Moments of a positive wave function for a sextic potential in three dimensions

(a) A particle in three dimensions has H = −∇² + V with V = r⁶/4 + r⁴ + r² (ħ²/2m = 1). E₀ is its lowest energy with angular momentum ℓ = 1. Enclose E₀ by the method of Handy and Bessis, with no trial state.
(b) As in (a), with V = r⁶ + 2r⁴ + r².

Bounds are rounded outwards (lower ones down, upper ones up). Gaps and percentages come from the rounded numbers as printed.

(a) Writing ψ = rYf(r), with Y a spherical harmonic, makes f a radial function in 5 dimensions, with ∇²f = f″ + 4f′/r and weight r⁴.

The lowest eigenfunction f is positive, so μₙ = (r²ⁿ e^(−r⁴/8 − r²/2), f) are moments of a positive measure; set μ₀ = 1. Moving H onto the test function gives Eμₙ = (H(r²ⁿ e^(−r⁴/8 − r²/2)), f), which fixes each next moment.

Eμ₀ = 5μ₀ + 7μ₁/2 gives μ₁ = (2E − 10)/7. Now μ₁ ≥ 0, that is E ≥ 5.

Eμ₁ = −10μ₀ + 9μ₁ + 11μ₂/2 gives μ₂ = (4E² − 56E + 320)/77. By Cauchy–Schwarz, μ₀μ₂ − μ₁² ≥ 0, that is −4E² + 12E + 285 ≥ 0. Its real zeros are near −7.07 and 10.0732. It is negative for E ≥ 10.08, so E₀ < 10.08.

Eμ₂ = −28μ₁ + 13μ₂ + 15μ₃/2 gives μ₃ = (8E³ − 216E² + 3328E − 14480)/1155. By Cauchy–Schwarz, μ₁μ₃ − μ₂² ≥ 0, that is −4E⁴ + 68E³ + 721E² − 9190E + 3550 ≥ 0. Its real zeros are near −12.5, 0.399, 8.6962 and 20.4. It is negative on [5, 8.69], so E₀ > 8.69.

So 8.69 ≤ E₀ ≤ 10.08, a gap of 15% of the height above the bottom of the well. Numerically (uncertified) E₀ ≈ 9.169. On the same scale the lower bounds 5.00 and 8.69 miss it by 45% and 5.2%, and the upper by 9.9%.

(b) The lowest eigenfunction f is positive, so μₙ = (r²ⁿ e^(−r⁴/4 − r²/2), f) are moments of a positive measure; set μ₀ = 1. Moving H onto the test function gives Eμₙ = (H(r²ⁿ e^(−r⁴/4 − r²/2)), f), which fixes each next moment.

Eμ₀ = 5μ₀ + 7μ₁ gives μ₁ = (E − 5)/7. Now μ₁ ≥ 0, that is E ≥ 5.

Eμ₁ = −10μ₀ + 9μ₁ + 11μ₂ gives μ₂ = (E² − 14E + 115)/77. By Cauchy–Schwarz, μ₀μ₂ − μ₁² ≥ 0, that is −2E² + 6E + 265 ≥ 0. Its real zeros are near −10.1 and 13.108. It is negative for E ≥ 13.2, so E₀ < 13.2.

Eμ₂ = −28μ₁ + 13μ₂ + 15μ₃ gives μ₃ = (E³ − 27E² + 605E − 3035)/1155. By Cauchy–Schwarz, μ₁μ₃ − μ₂² ≥ 0, that is −2E⁴ + 34E³ + 875E² − 9180E − 15725 ≥ 0. Its real zeros are near −18.6, −1.51, 10.5533 and 26.5. It is negative on [5, 10.55], so E₀ > 10.55.

So 10.55 ≤ E₀ ≤ 13.20, a gap of 23% of the height above the bottom of the well. Numerically (uncertified) E₀ ≈ 11.516. On the same scale the lower bounds 5.00 and 10.55 miss it by 57% and 8.4%, and the upper by 15%.